Blume–Capel model on the lattice of A15 chains, with J₁, J₂ and D

The infinite lattice of A15 chains has sites (0,2,−1), (2,−1,0), (2,1,0), (0,2,1), (−1,0,2), (1,0,2), repeated with periods (4,0,0), (0,4,0) and (0,0,4), with metric R² = x² + y² + z². Each site has a spin S = 0 or ±1, and H = Σ J SᵢSⱼ + Σ D Sᵢ², counting each pair once, with couplings labelled by symmetry class.

class | R² | example | pairs per site
1 | 4 | (2,−1,0) to (2,1,0) | 1
2 | 6 | (2,1,0) to (0,2,1) | 4

Bound the ground-state energy per site, E₀, for (J₁, J₂, D) = (3, 2, 1), (6, 4, 11) and (3, 1, 1).

With spatial averages Q = ⟨S²⟩ and C = ⟨SᵢSⱼ⟩, the energy per site is E = J₁C₁ + 4J₂C₂ + DQ. An inequality that holds in every state of a small cluster can be averaged over all the cluster's symmetry images. That makes it a linear constraint on these moments in any configuration, periodic or not. Below, a, b, c, … are the values on a cluster's sites, in order, and brackets give the classes of their pairs. Each step adds a constraint that the last optimum violates, and minimizes E again. The steps were picked from a wider search, with the final certificate known.

For (3, 2, 1), E = Q + 3C₁ + 8C₂. Term by term, E ≥ −11 at the moments (Q, C₁, C₂) = (0, −1, −1).
On the pair a (2,1,0), b (0,2,1) [in class 2], a² + b² + 2ab ≥ 0 in all 3² states, so L₁ = Q + C₂ ≥ 0. It was −1 at the last optimum; now linear programming gives E ≥ −10 at (1, −1, −1).
On the triangle a (2,−1,0), b (2,1,0), c (1,0,2) [ab in class 1; ac, bc in 2], ab + ac + bc ≥ −1 in all 3³ states, so L₂ = 1 + C₁ + 2C₂ ≥ 0. It was −2; now E ≥ −4 at (1, 1, −1).
On (2,1,0), (0,2,1), (1,0,2) [all pairs in class 2], a² + b² + c² + 2ab + 2ac + 2bc ≥ 0 in all 3³ states, so L₃ = Q + 2C₂ ≥ 0. It was −1; now E ≥ −3 at (0, −1, 0).
On the tetrahedron a (2,−1,0), b (2,1,0), c (1,0,2), d (3,0,2), add these lines, whose means follow the arrows:
  a² + b² + c² + d² → 4Q
  2(ab + cd) → 4C₁
  2(ac + ad + bc + bd) → 8C₂
Over 3⁴ states the least sum is 0, so L₄ = Q + C₁ + 2C₂ ≥ 0. It was −1, but (1, 0, −1/2) still reaches −3.
On the sites of L₃, ab + ac + bc ≥ −1 in all 3³ states, so L₅ = 1 + 3C₂ ≥ 0. It was −1/2; now E ≥ −8/3 at (1, −1/3, −1/3).
The certificate is E + 8/3 = 3L₄ + (2/3)L₅ + 2(1 − Q), in which no term is negative. From above, a search of periodic cells suggests S = −1 where 2x + y + z ≡ 0, 5, 7 mod 8; otherwise S = +1 (12-site cell). Per cell SᵢSⱼ sums to −4 over 12 and −16 over 48 pairs, which matches the optimum, so E₀ = −8/3.
Relative to the ordering energy (a uniformly random configuration’s energy minus this one’s), 2/3 + 8/3 = 10/3, the gap went 250%, 220%, 40%, 10%, 10%, 0, and dropping one constraint reopens it to 10% (L₄) or 10% (L₅). The simpler choice of S = −1 where x + y + z ≡ 3 mod 4; otherwise S = +1 (6-site cell) has moments (1, −1, 0), so the certificate's nonzero term is L₅ = 1, and it lies (2/3)·1 = 2/3 above the lower bound.

For (6, 4, 11), E = 11Q + 6C₁ + 16C₂. With L₁ to L₅, E ≥ 0 at (0, 0, 0).
The certificate is E = 2L₃ + 6L₄ + 3Q. Take S = 0 everywhere. Per cell SᵢSⱼ sums to 0 over 6 and 0 over 24 pairs, which matches the optimum, so E₀ = 0.
Relative to the ordering energy, 22/3, dropping one constraint reopens the gap to 82% (L₄). Dropping just L₃ costs nothing. For general couplings the multipliers are 2J₂ − J₁ on L₃, J₁ on L₄ and D − 2J₂ on Q. Varying J₂ alone, the proof holds for 3 ≤ J₂ ≤ 11/2. Above 11/2 the structure is beaten by S = −1 where 2x + y + z ≡ 1, 3 mod 8; S = +1 for 5, 7; otherwise S = 0 (12-site cell), with moments (2/3, 0, −1/3).

For (3, 1, 1), E = Q + 3C₁ + 4C₂. With L₁ to L₅, E ≥ −2 at (1, −1, 0).
The certificate is E + 2 = 2L₄ + (1 − Q) + (1 + C₁). Take S = −1 where x + y + z ≡ 3 mod 4; otherwise S = +1 (6-site cell). Per cell SᵢSⱼ sums to −6 over 6 and 0 over 24 pairs, which matches the optimum, so E₀ = −2.
Relative to the ordering energy, 2/3 + 2 = 8/3, dropping one constraint reopens the gap to 38% (L₄). As C₂ = (1/2)L₄ + (1/2)(1 − Q) − (1/2)(1 + C₁), any configuration within ε of E₀ has −(1/2)ε ≤ C₂ ≤ (1/2)ε.

The searches whose results were kept took 0.3 s.